The Hartree–Fock weight in the naphthalene radical anion, from energy moments

The naphthalene radical anion, C₁₀H₈⁻, has the SMILES c1ccc2ccccc2c1 when neutral, whose order numbers its heavy atoms. It is held planar, with these (y, z) in Å and their images under y → −y and z → −z: C1 (−0.70, −2.47), C3 (1.40, −1.25), C4 (0.73, 0). Hydrogens lie on the outer bisectors, with C–H = 1.09 Å. Ĥ is the Coulomb Hamiltonian of 9 of its 11 valence π electrons (60 electrons in all are frozen) in 9 orbitals: π₂² π₃² π₄² π₅² π₆¹ of Hartree–Fock (ROHF) in 6-31G, and the 4 virtual π combinations closest to the STO-3G space. Its rounded integrals define a finite-basis problem, not the continuum one. Energies are in mEh, with totals counted from E(ROHF) = −383.147 Eh. The spin-averaged Fock levels are π₂ −267, π₃ −201, π₄ −148 (18% each on C4 and C9), π₅ −101, π₆ 162, π₇ 397 (19% each on C4 and C9), π₈ 462, π₉ 539 and π₁₀ 679 (20% each on C4 and C9). Percentages are uncertified weights of orbitals on atoms and, below, of vectors in excitations i → a of the ROHF determinant (only the largest are listed).

ψ is the lowest of 2200 ²B₂g states (in D₂h), with energy E₀. Bound w = |⟨Φ|ψ⟩|², for the ROHF determinant Φ, from its Lanczos coefficients a_k (diagonal) and b_k, which encode its energy moments, and a sharp floor under the second level. Bounds are rounded outwards. Widths are taken from the printed bounds; other table entries, intermediate steps and diagnostics use unrounded values.

As exceptions, (V/D)², the share of the variance and the share of the slack come from the printed numbers.

The second ²B₂g level (58% π₂ → π₆), rounded down, is β = 189. A verified Cholesky factorization of Ĥ − β plus a rank-one term proves that only ψ lies below it (this step needs the whole matrix, and is not timed below). So w is Φ's whole weight below 189. These are the heaviest excitations in ψ, each with the norm V and mean energy D of its part of ĤΦ, and the first-order weight (V/D)² (all uncertified):
excitation | coupling V | energy D | (V/D)² | weight in ψ
π₄ π₅ → π₆ π₇ | 59 | 574 | 0.011 | 0.0084
π₃ π₅ → π₆ π₈ | 54 | 664 | 0.0066 | 0.0080
π₂ π₄ → π₇ π₉ | 63 | 1080 | 0.0034 | 0.0067
π₄² → π₇² | 57 | 683 | 0.0070 | 0.0066
π₃ π₄ → π₇ π₈ | 65 | 842 | 0.0060 | 0.0057

Their V² make up 29% of the variance, b₁² = 247.19². With a₁ = 0, Cantelli's inequality gives w ≥ 189²/(189² + 247.19²) ≈ 0.368. Next, a₂ = 852.69, so the Ritz values are 426.345 ∓ √(426.345² + 247.19²) = −66.48 and 919.17. As E₀ is below the first, averaging (Ĥ − 919.17)² in Φ gives w ≤ (247.19² + 919.17²)/985.65² ≈ 0.933 (Gauss). For the other side, the pivots of the Lanczos matrix minus β start from d₁ = −189, with d₂ = 852.69 − 189 + 247.19²/189 = 987.0. Closing the chain with a* = β + b₂²/d₂ = 189 + 406.24²/987.0 = 356.2 makes β an eigenvalue, with the levels −102.6, 189 and 1122.5 (Gauss–Radau) and the lowest eigenvector (1, −0.4150, 0.3675). No spectrum with these moments has less weight below β (Chebyshev–Markov–Stieltjes), so w ≥ 1/(1 + 0.4150² + 0.3675²) ≈ 0.764.

Repeating this for 9 steps (17 ms to find a_k and b_k), the lowest levels also enclose E₀ (Lehmann, Ritz). The last column uses the uncertified w = 0.8993:
k | a_k | b_k | d_k | a* | E₀ ≥ | E₀ ≤ | w ≥ | w ≤ | width/(1 − w)
1 | 0 | 247 | −189 | −134 | −323.3 | 0 | 0.368 | 1 | 6.3
2 | 853 | 406 | 987 | 356 | −102.6 | −66.4 | 0.764 | 0.933 | 1.7
3 | 1382 | 619 | 1026 | 562 | −82.1 | −75.0 | 0.864 | 0.910 | 0.46
4 | 1696 | 748 | 1134 | 682 | −78.4 | −76.7 | 0.889 | 0.903 | 0.14
5 | 1958 | 853 | 1275 | 759 | −77.51 | −77.08 | 0.8966 | 0.9006 | 0.040
6 | 2056 | 940 | 1297 | 871 | −77.31 | −77.18 | 0.8985 | 0.8999 | 0.014
7 | 2048 | 1030 | 1177 | 1090 | −77.256 | −77.213 | 0.89904 | 0.89956 | 0.0052
8 | 2189 | 1026 | 1099 | 1147 | −77.243 | −77.227 | 0.89921 | 0.89943 | 0.0022
9 | 2302 | 982 | 1155 | 1025 | −77.2375 | −77.2322 | 0.899283 | 0.899364 | 0.00080

At k = 3, 77% of the slack is in the lower bound, whose spectrum puts 0.069 at 189. The true second level has 9.4×10⁻⁶, and the heaviest excited levels have 0.0048 at 472 (25% π₄ π₅ → π₆ π₇), 0.013 at 497 (17% π₄ π₆ → π₇ π₉) and 0.0058 at 563 (11% π₄² → π₇²), uncertified. Lowering β to 56 or −24 would leave w ≥ 0.776 or 0.450. Knowing E₀ = −77.23 would give Eckart's w ≥ 189/266.23 ≈ 0.709, and Gordon's w ≤ 1/(1 + (77.23/247.19)²) ≈ 0.912, and then [0.876, 0.902] at k = 2, [0.8948, 0.9000] at k = 3 and [0.8983, 0.8996] at k = 4.